Exact dimer ground states of a spin-(1, 1, ½, ½) chain with two dimers per cell

Each cell n ∈ ℤ has spins aₙ, bₙ, cₙ and dₙ of lengths 1, 1, ½ and ½ (ħ = 1), in that order. With Tₙ = aₙ + bₙ and Uₙ = cₙ + dₙ,

H = D + λV, D = Σₙ [0.5 Tₙ² + Uₙ²], V = Σₙ [bₙ·Uₙ + aₙ₊₁·Uₙ + cₙ₊₁·Uₙ].

Singlets on these dimers have energy 0. Bracket the range −λ₋ ≤ λ ≤ λ₊ in which no state is lower.

Bounds are rounded outwards (lower ones down, upper ones up), but values after ≈ are rounded to the nearest. Percentages come from the printed bounds.

If C is a spin, or a sum of spins, outside a dimer of total spin T, and has length at most ℓ, then −r T²/2 ≤ C·T ≤ ℓ T²/2, with r = 1 for ℓ = ½ and ℓ + 1 otherwise, the triplet being the worst case. H ≥ 0 as long as each dimer's term in D pays for its terms in λV.

For λ > 0, the terms of V, grouped by dimer, obey (bₙ + aₙ₊₁ + cₙ₊₁)·Uₙ ≥ −(7/2) Uₙ²/2, so λ₊ ≥ 4/7. H is also the sum of the translates of

0.25 T₁² + 0.25 T₂² + U₁² + λ[b₁·U₁ + a₂·U₁ + c₂·U₁],

which on a₁…c₂ first turns negative at |λ| = 0.7178 for total spin ½, 0.8393 for 3/2, 1.0638 for 5/2 and 1.3663 for 7/2 (and no sooner for any other), so λ₊ ≥ 0.717.

Any state with ⟨λV⟩ < 0 wins once |λ| > ⟨D⟩/|⟨V⟩|. Trial states that gained little or nothing are left out. As a product state that repeats every two cells, couple b₁ + a₂ (spin 2) with d₁ to total spin 3/2, pointing down, so that, for example, ⟨b₁·d₁⟩ = −3/4, ⟨bᶻ₁⟩ = −9/10 and ⟨dᶻ₁⟩ = 3/10; likewise b₂ + a₃ with d₂, pointing up; point c₁ up and c₂ down. Per cell this has ⟨D⟩ = 299/100 and ⟨V⟩ = −14/5, so λ₊ ≤ 299/280 ≈ 1.0679. The best state of a finite run, with singlets elsewhere, gives λ₊ ≤ 1.0639 on a₁…b₂ (total spin 1), 0.9837 on a₁…d₂ (1) and 0.9578 on c₁…d₃ (0). Matrix-product states of bond dimension χ give λ₊ ≤ 2.5816/3.1226 ≤ 0.8268 (χ = 4), 2.2781/2.9133 ≤ 0.782 (χ = 8), 2.2180/2.8483 ≤ 0.7788 (χ = 16) and 2.2228/2.8571 ≤ 0.778 (χ = 32). Sharing each term among its copies in a cluster, equally or optimally, gives these lower bounds on λ₊:

best cluster tried of each length | equal shares | optimized | short of 0.778 by | time
b₁…c₂ | 0.663 | 0.663 | 15% | 0.03 s
a₁…c₂ | 0.717 | 0.717 | 7.8% | 0.06 s
a₁…d₂ | 0.614 | 0.7179 | 7.7% | 0.2 s
c₁…c₃ | 0.582 | 0.747 | 4.0% | 0.4 s
c₁…d₃ | 0.689 | 0.752 | 3.3% | 3 s

So 0.752 ≤ λ₊ ≤ 0.778. The lower bound comes from the row c₁…d₃, and the upper from the state with χ = 32, by separate certificates that are not printed.

For λ < 0, the terms of −V, grouped by dimer, obey −(bₙ + aₙ₊₁ + cₙ₊₁)·Uₙ ≥ −(5/2) Uₙ²/2, so λ₋ ≥ 4/5. H is also the sum of the translates of

0.5 T₂² + 0.61 U₁² + 0.39 U₂² + λ[b₂·U₂ + a₂·U₁ + c₂·U₁],

which on c₁…d₂ first turns negative at |λ| = 1.8564 for total spin 0, 1.1465 for 1, 1.3307 for 2 and 1.5652 for 3 (and no sooner for any other), so λ₋ ≥ 1.146.

As a product state that repeats every two cells, couple b₁ + c₁ (spin 3/2) with a₁ to total spin ½, pointing up, so that ⟨a₁·b₁⟩ = −5/3, ⟨a₁·c₁⟩ = −5/6, ⟨bᶻ₁⟩ = 5/9, ⟨cᶻ₁⟩ = 5/18 and ⟨aᶻ₁⟩ = −1/3; couple d₁ + a₂ (spin 3/2) with b₂ to total spin ½, pointing up, so that ⟨d₁·b₂⟩ = −5/6, ⟨a₂·b₂⟩ = −5/3, ⟨dᶻ₁⟩ = 5/18, ⟨aᶻ₂⟩ = 5/9 and ⟨bᶻ₂⟩ = −1/3; couple c₂ with d₂ to a singlet, so that ⟨c₂·d₂⟩ = −3/4. Per cell this has ⟨D⟩ = 94/81 and ⟨V⟩ = 53/81, so λ₋ ≤ 94/53 ≈ 1.7736. Finite runs give λ₋ ≤ 1.4239 on a₁…b₂ (total spin 1) and 1.2799 on a₁…d₂ (1). Matrix-product states give λ₋ ≤ 1.09565/0.88820 ≤ 1.2336 (χ = 8) and 1.08516/0.88900 ≤ 1.2207 (χ = 16). The shares printed above for c₁…d₂ are rounded, so its optimized bound below is higher. Clusters give these lower bounds on λ₋:

best cluster tried of each length | equal shares | optimized | short of 1.2207 by | time
c₁…d₂ | 1.035 | 1.147 | 6.0% | 0.04 s
c₁…a₃ | 0.916 | 1.150 | 5.8% | 0.06 s
c₁…b₃ | 0.939 | 1.1539 | 5.5% | 0.2 s
b₁…b₃ | 0.935 | 1.155 | 5.4% | 1 s
c₁…d₃ | 0.929 | 1.179 | 3.4% | 3 s

So 1.179 ≤ λ₋ ≤ 1.2207. The lower bound comes from the row c₁…d₃, and the upper from the state with χ = 16, by separate certificates that are not printed.